Spectral gap of a quantum graph with 13 vertices and 16 wires

The wires are AJ, BE, CG, DF, EG, FH, GK of length 1; AB, AC, BD, CE, DE, FI, HI, HL, IM of length 2. The Hamiltonian is −d²/dx², with ψ continuous and outgoing slopes that add up to zero at each vertex, so λ₁ = 0. Bound the gap λ₂. Which wire's length matters most?

Bounds are rounded outwards (lower ones down, upper ones up). Percentages and ratios come from the printed bounds.

Cutting AJ, DF, GK, HL or IM disconnects the graph, so rearrangement compares it only with an interval of the same length 25 (Nicaise): λ₂ ≥ π²/625 ≥ 0.0157.

From above, take ψ linear on each wire, with A = −8, B = −5, C = −8, D = 0, E = −6, F = 6, G = −7, H = 9, I = 10, J = −8, K = −8, L = 10, M = 12.

wire | ℓ | ∫ψ′² | ∫ψ | ∫ψ²
AB | 2 | 9/2 | −13 | 86
AC | 2 | 0 | −16 | 128
AJ | 1 | 0 | −8 | 64
BD | 2 | 25/2 | −5 | 50/3
BE | 1 | 1 | −11/2 | 91/3
CE | 2 | 2 | −14 | 296/3
CG | 1 | 1 | −15/2 | 169/3
DE | 2 | 18 | −6 | 24
DF | 1 | 36 | 3 | 12
EG | 1 | 1 | −13/2 | 127/3
FH | 1 | 9 | 15/2 | 57
FI | 2 | 8 | 16 | 392/3
GK | 1 | 1 | −15/2 | 169/3
HI | 2 | 1/2 | 19 | 542/3
HL | 2 | 1/2 | 19 | 542/3
IM | 2 | 2 | 22 | 728/3
all | 25 | 97 | −5/2 | 4219/3

With its mean removed, λ₂ ≤ 97/(4219/3 − (−5/2)²/25) = 1164/16873 ≤ 0.06899.

On all such functions, ∫ψ′² − 0.066∫ψ² has the diagonal (1.89, 1.89, 1.89, 1.89, 2.868, 2.412, 2.934, 1.89, 1.368, 0.978, 0.978, 0.456, 0.456) and the off-diagonals −1.011 for ℓ = 1 and −0.522 for ℓ = 2. Of its pivots 1.89, 1.75, 1.73, 1.73, 1.66, 1.68, 1.10, 1.22, 0.576, −0.068, 4.97, 0.191, 0.017, one is negative, so these functions' gap exceeds 0.066. The rest of a general ψ vanishes at the vertices, adds its energy without a cross term, and costs at least π²/4. By Cauchy–Schwarz, 1/λ₂ ≤ 1/0.066 + 4/π², so λ₂ ≥ 0.06428. Dividing the wires into equal elements, the same two arguments give:

length | nodes | lower | upper | width/upper | time
1 | 22 | 0.06639 | 0.06685 | 0.69% | 1 ms
1/2 | 47 | 0.06645 | 0.06657 | 0.18% | 2 ms
1/4 | 97 | 0.066470 | 0.066499 | 0.044% | 6 ms
1/8 | 197 | 0.0664740 | 0.0664812 | 0.011% | 30 ms

On a wire of length ℓ, a solution of energy k² is fixed by its end values, which allows an exact count. The number of levels below k² is Σ⌊kℓ/π⌋ plus the number of negative Gaussian pivots of the vertex matrix with diagonal Σ cot kℓ and off-diagonals −1/sin kℓ.

Here every kℓ is below π, so only the pivots count.

k | pivots, A to M | count
0.25782 | 7.32, 6.76, 6.71, 6.71, 6.42, 6.49, 4.22, 4.72, 2.18, −0.351, 15.4, 0.717, 0.00017 | 1
0.25783 | 7.32, 6.76, 6.71, 6.71, 6.42, 6.49, 4.22, 4.72, 2.18, −0.351, 15.4, 0.717, −3.9×10⁻⁵ | 2

The count alone gives 0.0664711 ≤ λ₂ ≤ 0.0664764, and its lower bound is 4.2 times the first one. The elements' best lower bound is sharper, so in all 0.0664740 ≤ λ₂ ≤ 0.0664764.

Shortening a wire cannot lower λ₂. Here each in turn loses a length of 1/2.

wire | trial ψ at its vertices | new λ₂ ≥ | new λ₂ ≤ | change of midpoint
DE | 0, −6 | 0.070272 | 0.070273 | +5.7%
DF | 0, 6 | 0.080786 | 0.080787 | +22%
BD | −5, 0 | 0.069622 | 0.069624 | +4.7%
FI | 6, 10 | 0.069905 | 0.069906 | +5.2%
AB | −8, −5 | 0.068276 | 0.068277 | +2.7%
FH | 6, 9 | 0.071075 | 0.071076 | +6.9%
CE | −8, −6 | 0.067960 | 0.067961 | +2.2%
IM | 10, 12 | 0.069631 | 0.069633 | +4.7%
BE | −5, −6 | 0.067293 | 0.067294 | +1.2%
CG | −8, −7 | 0.067875 | 0.067877 | +2.1%
EG | −6, −7 | 0.068259 | 0.068261 | +2.7%
GK | −7, −8 | 0.067721 | 0.067722 | +1.9%
HI | 9, 10 | 0.068976 | 0.068977 | +3.8%
HL | 9, 10 | 0.068832 | 0.068833 | +3.5%
AC | −8, −8 | 0.068012 | 0.068013 | +2.3%
AJ | −8, −8 | 0.068023 | 0.068024 | +2.3%

Among these, the largest rise is 22%, for DF.